A two-dimensional electron and a repulsive charge in a magnetic field: moment bounds

In effective atomic units H = ½(p + A)² + 1/r in the continuum plane, with A_φ = 5r and no spin. Enclose E, the lowest level that goes as e^(imφ) with m = 0.

Bounds are rounded outwards (lower ones down, upper ones up). Gaps and percentages come from the printed numbers.

The radial potential is 1/r + 12.5r². Without the charge, the lowest radial function is g = exp(−2.5r²), at 5. Write E = 5 − b. Then b < 0, and g as a trial gives b ≥ −3.97 > −5.

The true radial function ψ is positive, so μⱼ = ∫rʲgψ dr are moments of a positive measure. Testing the equation against rʲg gives (b + 5j)μⱼ₊₁ = −μⱼ + ½j²μⱼ₋₁. From μ₀ = 1,
  μ₁ = −1/b
  μ₂ = (−μ₁ + ½μ₀)/(b + 5) = (2 + b)/[2b(5 + b)]
  μ₃ = (−μ₂ + 2μ₁)/(b + 10) = (−22 − 5b)/[2b(5 + b)(10 + b)]
  μ₄ = (−μ₃ + (9/2)μ₂)/(b + 15) = (224 + 118b + 9b²)/[4b(5 + b)(10 + b)(15 + b)]
  μ₅ = (−μ₄ + 8μ₃)/(b + 20) = (−5504 − 1670b − 89b²)/[4b(5 + b)(10 + b)(15 + b)(20 + b)]
  μ₆ = (−μ₅ + (25/2)μ₄)/(b + 25) = (123008 + 67940b + 7628b² + 225b³)/[8b(5 + b)(10 + b)(15 + b)(20 + b)(25 + b)]

So every Hankel determinant of the moments is positive. Each is cleared of positive factors here, and solved within the interval left so far.
  μ₀μ₂ − μ₁²: −10 + b² > 0, so b ≤ −3.1622.
  μ₁μ₃ − μ₂²: 180 + 50b − 4b² − b³ > 0, so b ≥ −3.4729.
  3×3, from μ₀ to μ₄: −4000 + 21000b + 12100b² + 800b³ − 510b⁴ − 91b⁵ − 4b⁶ > 0, so b ≤ −3.3858.
  3×3, from μ₁ to μ₅: 30868000 + 22388000b + 4805000b² − 135400b³ − 199420b⁴ − 30038b⁵ − 1827b⁶ − 40b⁷ > 0, so b ≥ −3.4033.
  4×4, from μ₀ to μ₆: 1663796000000 + 1612448000000b + 370641000000b² − 124205400000b³ − 77845980000b⁴ − 12619424000b⁵ + 529375000b⁶ + 492923800b⁷ + 81186800b⁸ + 6931140b⁹ + 336567b¹⁰ + 8796b¹¹ + 96b¹² > 0, so b ≤ −3.3979.

To illustrate, take b a little off the final result. At b = −3.43, μ₁ to μ₅ are 0.291545, 0.132774, 0.0685413, 0.0457166 and 0.0303328, and the matrix from μ₁ has pivots 0.292, 0.00807 and −0.012. At b = −3.37, μ₁ to μ₄ are 0.296736, 0.124702, 0.0707044 and 0.0421715, and the matrix from μ₀ has pivots 1.00, 0.0366 and −0.0044. So both are excluded.

Exact root isolation continues this, with abs(b) taken at the last upper bound:
last moment | degree in b | b ≥ | b ≤ | gap/abs(b) | seconds
μ₂ | 2 | −3.97 | −3.16 | 0.24 | <0.001
μ₃ | 3 | −3.48 | −3.16 | 0.094 | 0.001
μ₄ | 6 | −3.473 | −3.385 | 0.026 | 0.003
μ₅ | 7 | −3.404 | −3.385 | 0.0056 | 0.003
μ₆ | 12 | −3.4033 | −3.3979 | 0.0016 | 0.006
μ₇ | 14 | −3.3992 | −3.3979 | 3.8e-4 | 0.007
μ₈ | 20 | −3.39915 | −3.39877 | 1.1e-4 | 0.02
μ₉ | 22 | −3.398866 | −3.398777 | 2.6e-5 | 0.02
μ₁₀ | 30 | −3.398866 | −3.398839 | 7.9e-6 | 0.06
μ₁₁ | 33 | −3.3988461 | −3.3988395 | 1.9e-6 | 0.05
μ₁₂ | 42 | −3.3988461 | −3.3988441 | 5.9e-7 | 0.08
So 8.3988441 ≤ E ≤ 8.3988461. First-order theory gives b ≈ −√5·Γ(1/2)/Γ(1) ≈ −3.963, which overstates the repulsion by 17%.